Three spin-½ fermions on a ring with a barrier

Three spin-½ fermions (ħ = m = 1) move in the continuum on a ring of circumference 12, with −6 ≤ x ≤ 6, in the potential v(x) = 0.2χ[−0.25, 0.25], where χ is 1 on its interval and 0 elsewhere. They have the Rydberg-dressed repulsion w(r) = 0.5/[1 + r⁶] along the chord r = (12/π)|sin(πΔx/12)|. E is the lowest doublet without flux. What does a flux Φ of half a quantum do?

Bounds, including those on one-particle levels, are rounded outwards (lower ones down, upper ones up). Gaps come from the printed numbers.

The lowest one-particle levels are:
Φ | orbital | free wavenumber | energy to first order in v | certified at least
0 | 1 | 0 | 0 + 0.0083 | 0.0069
0 | 2, 3 | ±(1/6)π | 0.1371 + 0.0083 ± 0.0082 | 0.1371, 0.1532
0 | 4, 5 | ±(1/3)π | 0.5483 + 0.0083 ± 0.0080 | 0.5486, 0.5646
½ | 1, 2 | ±(1/12)π | 0.0343 + 0.0083 ± 0.0083 | 0.0342, 0.0492
½ | 3, 4 | ±(1/4)π | 0.3084 + 0.0083 ± 0.0081 | 0.3086, 0.3248
Dropping w gives E ≥ 2 × 0.0069 + 0.1371 = 0.1509.

A preliminary trial state gives E ≤ 0.29. Bazley's inequality w ≥ P[P(w + c)⁻¹P]⁻¹P − c holds for any projection P and shift c > 0. If P keeps the orbital products with energy under the cutoff 0.29 + 3c, all others stay at or above 0.29, and a finite matrix gives the bound. Projected singly, the pairs in the orbitals (1,1,2), even or odd under exchange, would trade means for harmonic means:
pair | number | ⟨w⟩ | 1/⟨1/(w + 0.1)⟩ − 0.1
(1,1) even | 1 | 0.091 | 0.026
(1,2) odd | 1.5 | 0.090 − 0.084 ≈ 0.006 | 0.003
(1,2) even | 0.5 | 0.090 + 0.084 ≈ 0.174 | 0.063
First order is about 0.1509 + 0.091 + 1.5 × 0.006 + 0.5 × 0.174 ≈ 0.338. The cutoff 0.59 keeps ten doublets and gives 0.224. The best trial state's main configurations in the first eight orbitals have these uncertified weights.
orbitals | energy | in that matrix's lowest state | in the best trial state
(1,1,2) | 2 × 0.0069 + 0.1371 = 0.1509 | 0.9837 | 0.9058
(2,3,3) | 0.1371 + 2 × 0.1532 = 0.4435 | 0.0148 | 0.0527
(1,2,5) | 0.0069 + 0.1371 + 0.5646 = 0.7086 | left out | 0.0151
(1,3,4) | 0.0069 + 0.1532 + 0.5486 = 0.7087 | left out | 0.0149
(1,2,3) | 0.0069 + 0.1371 + 0.1532 = 0.2972 | 0.0015 | 0.0046
(2,4,4) | 0.1371 + 2 × 0.5486 = 1.2343 | left out | 0.0022
(2,5,5) | 0.1371 + 2 × 0.5646 = 1.2663 | left out | 0.0019
all others | – | under 0.0005 | 0.0028

Rayleigh–Ritz gives upper bounds, and gaps are relative to w's effect, 0.136.
c | cutoff | states | lower | upper | gap | time
0.1 | 0.59 | 10 | 0.224 | 0.318 | 69% | 80 ms
0.3 | 1.19 | 30 | 0.264 | 0.296 | 24% | 90 ms
0.7 | 2.39 | 100 | 0.2818 | 0.2883 | 4.8% | 0.14 s
1.5 | 4.79 | 280 | 0.28603 | 0.28683 | 0.59% | 0.23 s
3 | 9.29 | 772 | 0.28651 | 0.28671 | 0.15% | 0.84 s
So 0.28651 ≤ E ≤ 0.28671. The trial state has ⟨Σw⟩ ≈ 0.0936 and largest natural occupations 1.854, 0.983, 0.124, 0.020.

The same method encloses the other states.
state | bound without w | main orbitals and weight | lower | upper | minus E
lowest quartet at Φ = 0 | 0.2972 | (1,2,3), over 99% | 0.329241 | 0.329256 | [0.042531, 0.042746]
lowest doublet at Φ = ½ | 0.1176 | (1,1,2), 90% | 0.25377 | 0.25396 | [−0.03294, −0.03255]
lowest quartet at Φ = ½ | 0.3920 | (1,2,3), over 99% | 0.423326 | 0.423339 | [0.136616, 0.136829]
The flux lowers the ground state by between 0.03255 and 0.03294. The ground state is a doublet at both fluxes.

Other repulsions give:
w | ground state at Φ = 0 | at Φ = ½ | shift
0.05/[1 + r⁶] | doublet [0.16929, 0.16930] | doublet [0.13614, 0.13615] | [−0.03316, −0.03314]
0.125/[1 + r⁶] | doublet [0.19429, 0.19433] | doublet [0.16132, 0.16137] | [−0.03301, −0.03292]
0.25/[1 + r⁶] | doublet [0.23057, 0.23070] | doublet [0.19779, 0.19792] | [−0.03291, −0.03265]
0.75/[1 + r⁶] | doublet [0.32603, 0.32671] | doublet [0.29311, 0.29379] | [−0.03360, −0.03224]